Enclosing the natural occupation numbers of OCHCHCHCHO

C₄H₄O₂ is the planar all-trans zigzag O–CH–CH–CH–CH–O, numbered 1 to 6 in that order. Its chain bonds lie in the yz plane at ±30° to +y, with the even atoms towards +z, and all its angles are 120°. Its bonds, and their symmetric copies, are O1–C2 = 1.21, C2–C3 = 1.48, C3–C4 = 1.35 and C–H = 1.09 Å. Ĥ is the Coulomb Hamiltonian of 6 π electrons (38 more are frozen) in 6 orbitals: π₁² π₂² π₃² of Hartree–Fock (RHF) in cc-pVDZ, and the 3 virtual π combinations closest to the STO-3G space. Its rounded integrals define a finite-basis problem, not the continuum one. Energies are in mEh, with totals counted from E(RHF) = −303.510 Eh. The Fock levels are π₁ −566 (22% each on O1 and O6), π₂ −544 (30% each on O1 and O6), π₃ −407 (37% each on C3 and C4), π₄ 114 (21% each on C3 and C4), π₅ 256 (31% each on C2 and C5) and π₆ 361 (28% each on C3 and C4). Percentages are uncertified weights of orbitals on atoms and, below, of vectors in excitations i → a of the RHF determinant (only the largest are listed).

ψ is the lowest of 92 ¹Ag states (in C₂h), and n₁ ≥ … ≥ n₆ are the eigenvalues of its spin-summed one-electron density matrix. Given sharp floors L under its energy and β under the next level, bound them from the energies E and occupations of trial states φ: the normalized Møller–Plesset wavefunctions through a given order. Bounds are rounded outwards. Widths are taken from the printed bounds; other table entries, intermediate steps and diagnostics use unrounded values.

As an exception, sums of occupations come from their rounded bounds. The margin (±) from Weyl's inequality is rounded up.

The second ¹Ag level (20% π₂ → π₄), rounded down, is β = 265. A verified Cholesky factorization of Ĥ − β plus a rank-one term proves that only ψ lies below it (this step needs the whole matrix, and is not timed below). A converged Temple bound gives L ≈ −85.5051. By Eckart, the angle between φ and ψ has sin²θ ≤ (E − L)/(β − L). Half of any orbital's occupation is a probability, sin²α, and no measurement separates two states by more than their angle, so α moves by at most θ. By min–max this holds for each n_k.

Order 2 lies 4.8548 above L, so θ ≤ arcsin √(4.8548/350.505) ≈ 0.1180. Its n₄ = 0.0654 has α = 0.1819, so ψ's lies between 2 sin²(0.1819 − θ) and 2 sin²(0.1819 + θ), in [0.008, 0.175]. Its n₃ = 1.9461 has α = 1.4059, so ψ's lies between 2 sin²(1.4059 − θ) and 2 sin²(1.4059 + θ), in [1.844, 1.996]. Weyl's inequality with the trace distance gives only n₄ = 0.0654 ± 0.236, which does not even prove it positive. The last column divides by the uncertified true n₄ = 0.105.
φ | dimension | ms to find φ | E − L | θ ≤ | true θ (uncertified) | n₃ of φ | of ψ | n₄ of φ | of ψ | width/n₄
RHF | 1 | <0.1 | 85.5 | 0.517 | 0.33 | 2 | [1.512, 2] | 0 | [0, 0.488] | 4.6
order 1 | 30 | 0.2 | 18.8 | 0.234 | 0.16 | 1.9738 | [1.767, 2] | 0.0316 | [0, 0.248] | 2.4
order 2 | 87 | 0.2 | 4.85 | 0.118 | 0.084 | 1.9461 | [1.844, 1.996] | 0.0654 | [0.008, 0.175] | 1.6
order 3 | 92 | 0.3 | 1.35 | 0.0620 | 0.043 | 1.9287 | [1.875, 1.968] | 0.0855 | [0.042, 0.143] | 0.96
order 4 | 92 | 0.3 | 0.383 | 0.0331 | 0.022 | 1.9192 | [1.891, 1.944] | 0.0957 | [0.069, 0.126] | 0.54
order 6 | 92 | 0.4 | 0.0299 | 0.00923 | 0.0061 | 1.9118 | [1.904, 1.920] | 0.1029 | [0.094, 0.112] | 0.17
order 8 | 92 | 0.4 | 0.00223 | 0.00253 | 0.0018 | 1.9102 | [1.9080, 1.9123] | 0.1043 | [0.1020, 0.1066] | 0.044

With order 8's θ ≤ 0.00253:
occupation | φ's natural orbital | in φ | α | in ψ
n₁ | 90% π₁ | 1.9454 | 1.4048 | [1.9437, 1.9471]
n₂ | 100% π₂ | 1.9327 | 1.3863 | [1.9308, 1.9346]
n₃ | 90% π₃ | 1.9102 | 1.3572 | [1.9080, 1.9123]
n₄ | 100% π₄ | 0.1043 | 0.2304 | [0.1020, 0.1066]
n₅ | 100% π₅ | 0.0621 | 0.1772 | [0.0604, 0.0640]
n₆ | 100% π₆ | 0.0453 | 0.1510 | [0.0437, 0.0468]

The weak occupations, from n₄ on, add up to [0.206, 0.218], while 6 less the others gives [0.206, 0.218]. Between 0.02 and 1.98, a common rule for choosing active orbitals, lie n₁ to n₆, and provably no others. Lowering L by 0.1 would widen n₄ to [0.089, 0.121], by 1 to [0.061, 0.157] and by 10 to [0.007, 0.301].

Varying O1–C2, with new orbitals, order 8 gives:
O1–C2 | E − L | β − L | θ ≤ | n₃ of φ | of ψ | n₄ of φ | of ψ
1.10 Å | 0.000739 | 427 | 0.00132 | 1.9236 (π₃) | [1.9225, 1.9246] | 0.0853 (π₄) | [0.0841, 0.0864]
1.21 Å | 0.00223 | 351 | 0.00253 | 1.9102 (π₃) | [1.9080, 1.9123] | 0.1043 (π₄) | [0.1020, 0.1066]
1.30 Å | 0.00523 | 293 | 0.00423 | 1.8902 (π₃) | [1.8863, 1.8941] | 0.1280 (π₄) | [0.1238, 0.1322]
1.50 Å | 0.0293 | 191 | 0.0124 | 1.8347 (π₃) | [1.820, 1.849] | 0.1935 (π₄) | [0.179, 0.209]

So n₄ rises at each step from 1.10 Å to 1.50 Å.